Free energy of a spin-1/2 Heisenberg cluster of seven sites

Quantum spins a, b, c, d, e, f, g of size 1/2 have H = ΣJ S·S′ = a·b + a·f + b·f + b·g + c·d + c·e + c·g + d·e + e·g + f·g. With ħ and Boltzmann's constant 1, bound F = −T ln Z at T = 1.

Bounds are rounded outwards (lower ones down, upper ones up), and the gaps between them come from the printed numbers.

There are 2⁷ = 128 states. With X = S(S + 1) = 3/4, the means mₙ of Hⁿ over them are m₁ = 0, m₂ = ΣJ²XX′/3 = (10×(3/4)²)/3 = 15/8 and, with four triangles, abf, bfg, cde and ceg, m₃ = (2/3)ΣΠ(JX) − ΣJ³XX′/6 = (2/3)(4×27/64) − (45/8)/6 = 3/16. Exact integer traces give the next ones as 63/8, 45/32, 5439/128, 861/256.

Adding angular momenta, (a·b + a·f + b·f) ≥ −3/4, g·(b + c + e + f) ≥ −3/2 and (c·d + c·e + d·e) ≥ −3/4, so H ≥ −3. Parallel spins give the ceiling 5/2.

Z/128 is the mean over the spectrum of φ(x) = exp(−x), whose derivatives alternate in sign. A Gauss, Radau or Lobatto rule replaces the spectrum by a few weighted nodes with the same first K moments. It fixes none, one or both of those two ends as nodes, and the others are the roots of an orthogonal polynomial. By Hermite's remainder it overestimates Z if it has a node at −3, and otherwise underestimates it.
K = 2: Radau gives (5/29) φ(−3) + (24/29) φ(5/8) ≈ 3.463 + 0.443, so F ≥ −6.215.
   Radau gives (10/13) φ(−3/4) + (3/13) φ(5/2) ≈ 1.6285 + 0.0189, so F ≤ −5.351.
K = 3: Lobatto gives (5/56) φ(−3) + (125/168) φ(−1/5) + (1/6) φ(5/2) ≈ 1.793 + 0.909 + 0.014, so F ≥ −5.852.
   Gauss, from the roots of 40x² − 4x − 75, gives 0.518245 φ((1 − √751)/20) + 0.4818 φ((1 + √751)/20) ≈ 1.9404 + 0.1164, so F ≤ −5.573.
K = 4: Radau, from the roots of 396x² − 410x − 511, gives (463/8566) φ(−3) + 0.604164 φ(−0.73068) + 0.341785 φ(1.76603) ≈ 1.0856 + 1.2545 + 0.0584, so F ≥ −5.727.
   Radau, from the roots of 660x² + 860x − 543, gives 0.318683 φ(−1.76830) + 0.56016 φ(0.4653) + 0.12116 φ(5/2) ≈ 1.8678 + 0.3518 + 0.0099, so F ≤ −5.653.
K = 5: Lobatto, from the roots of 3756x² + 1740x − 3721, gives 0.03172 φ(−3) + 0.41576 φ(−1.2536) + 0.4474 φ(0.7903) + 0.1051 φ(5/2) ≈ 0.637 + 1.456 + 0.203 + 0.009, so F ≥ −5.688.
   Gauss, from the roots of 3704x³ − 228x² − 15534x − 267, gives 0.225481 φ(−2.00856) + 0.5530 φ(−0.01719) + 0.2215 φ(2.087) ≈ 1.6804 + 0.5626 + 0.0275, so F ≤ −5.672.
K = 6: Radau, from the roots of x³ − 1.126x² − 3.091x + 1.302, gives 0.02344 φ(−3) + 0.3281 φ(−1.504) + 0.4798 φ(0.3856) + 0.1687 φ(2.245) ≈ 0.471 + 1.476 + 0.326 + 0.018, so F ≥ −5.682.
   Radau, from the roots of x³ + 1.8388x² − 1.7177x − 1.6355, gives 0.1350 φ(−2.278) + 0.4410 φ(−0.6559) + 0.3296 φ(1.095) + 0.09438 φ(5/2) ≈ 1.317 + 0.850 + 0.110 + 0.008, so F ≤ −5.678.

Twenty traces took <0.01 s. Gaps are relative to −T ln 128 − F, which is 0.828 at the last row's midpoint.
K | F ≥ | F ≤ | gap
6 | −5.6812 | −5.6782 | 0.36%
7 | −5.67998 | −5.67947 | 0.062%
8 | −5.679766 | −5.679690 | 0.0092%
9 | −5.679728 | −5.679717 | 0.0013%
10 | −5.6797225 | −5.6797211 | 0.00017%
11 | −5.67972163 | −5.67972151 | 1.4×10⁻⁵%
For the lower bound at K = 6, the bond-by-bond floor −15/2 gives −5.7048, and the floor −2.89 from a certified diagonalization gives −5.6809.

The susceptibility has χT = tr M²e^(−H/T)/Z, with M = ΣSᶻ. The same rules bound that trace, on the spectrum weighted by M², and it is divided by the opposite bound on Z. The mean of M² over all states is ΣX/3 = 7/4, that of M²H is (2/9)ΣJXX′ = 5/4, and higher powers of H give 125/32, 401/64, 601/32, 4765/128. With K = 12:
T | F ≥ | F ≤ | χT ≥ | χT ≤
4 | −19.639 | −19.638 | 1.459 | 1.460
2 | −10.153 | −10.152 | 1.217 | 1.218
1 | −5.680 | −5.679 | 0.872 | 0.873
1/2 | −3.794 | −3.793 | 0.511 | 0.512
1/4 | −3.160 | −3.157 | 0.279 | 0.288